Quantum bond vibrations in [18]annulene, C₁₈H₁₈

In a Su–Schrieffer–Heeger model without Coulomb terms, 18 π electrons in all, each of spin ½, move on 18 carbon atoms, bonded along 1–2–3–4–5–6–7–8–9–10–11–12–13–14–15–16–17–18–1. The one-electron matrix h has −t on each of the 18 bonds, and each t is the coordinate of its own untruncated oscillator, with the potential (t − 1)²/κ and the quantum ω. In units of an unstrained bond's hopping, κ = 0.8 and ω = 0.1. Enclose the ground energy E, counted from the free oscillators' zero-point energy.

Bounds are rounded outwards (lower ones down, upper ones up), and both terms of a bond's energy are rounded so as to lower it. The tables' gaps come from the printed numbers.

At t = 1, det(x + h) = (x − 1)²(x + 1)²(x − 2)(x + 2)(x³ − 3x − 1)²(x³ − 3x + 1)². The occupied Hückel levels are −2.000, −1.879, −1.879, −1.532, −1.532, −1.000, −1.000, −0.347, −0.347, which before rounding give −23.035. A Lewis structure that doubles 1–18, 2–3, 4–5, 6–7, 8–9, 10–11, 12–13, 14–15, 16–17, at t = 1.8, gives E ≤ −9·2.8 = −25.2.

At any geometry the electrons' energy is at least −tr|X|, with X = h − μ, and tr|X| ≤ tr(A + XA⁻¹X)/2 for every matrix A > 0. That is quadratic in the t's, so H lies above a set of softened harmonic oscillators. For μ = 0 and a diagonal A, each atom adds −A/2. A bond gains −ct², with c the mean of 1/A on its two atoms, and its ground energy is −c/(1 − κc) + (ω/2)(√(1 − κc) − 1).
A = 2.2, as in McClelland's bound, gives E ≥ −18·1.1 − 18(0.7143 + 0.0102) = −32.841.

From above, relaxing the bonds to t = 1 + κp, with p the bond order, moves the levels to −3.02, −2.84, −2.84, −2.32, −2.32, −1.51, −1.51, −0.53, −0.53, at an elastic cost of 5.896. From the unrounded levels, that determinant gives E ≤ −28.930, and mixing in states with one phonon and one electron–hole pair gives E ≤ −29.002 (40 ms). The unrounded levels' HOMO–LUMO gap goes from 0.695 to 1.050. The tables give upper minus lower bound relative to the upper bound's gain over Hückel, here 5.967. The choice A = |X|, with μ at the Fermi level, makes the inequality exact at one geometry. At the relaxed one its diagonal is 1.93, 1.93, 1.93, 1.93, 1.93, 1.93, 1.93, 1.93, 1.93, 1.93, 1.93, 1.93, 1.93, 1.93, 1.93, 1.93, 1.93, 1.93. The first row is worked above, and each later bound is a separate certificate with a full matrix A.
A | E ≥ | gap
a number | −32.841 | 64%
|X| with every t ≈ 1.51 | −29.304 | 5.1%
|X| at the relaxed geometry | −29.304 | 5.1%
optimized (10 ms) | −29.282 | 4.7%

At the relaxed geometry the comparison potential touches the true one and is convex, so for classical nuclei that geometry is the global minimum (to 10⁻⁶ in energy). The optimized A leaves frequencies of 0.41 to 0.82 times ω. Against the determinant it loses 0.352, 4.7% of that in the potential's minimum and 95.3% in zero-point energy, while the phonon admixture gains 0.072. Uncertified:
bonds | Hückel p | relaxed t | mean t in the lower bound
1–2, 1–18, 2–3, 3–4, 4–5, 5–6, 6–7, 7–8 and 10 more | 0.64 | 1.51 | 1.51

one change | range of relaxed t | E ≥, relaxed A | E ≥, optimized A | E ≤ | gap
ω = 0.03 | as above | −29.043 | −29.041 | −28.953 | 1.5%
ω = 0.3 | as above | −30.049 | −29.911 | −29.121 | 13%
ω = 0.5 | as above | −30.795 | −30.484 | −29.219 | 20%
ω = 1 | as above | −32.658 | −31.780 | −29.408 | 37%
κ = 0.1 | 1.06 | −23.824 | −23.824 | −23.784 | 5.3%
κ = 0.2 | 1.13 | −24.610 | −24.609 | −24.533 | 5.1%
κ = 0.3 | 1.19 | −25.394 | −25.391 | −25.280 | 4.9%
κ = 1.2 | 1.52 to 1.99 | unstable | −32.406 | −32.021 | 4.3%
κ = 1.5 | 1.54 to 2.31 | unstable | −34.806 | −34.400 | 3.6%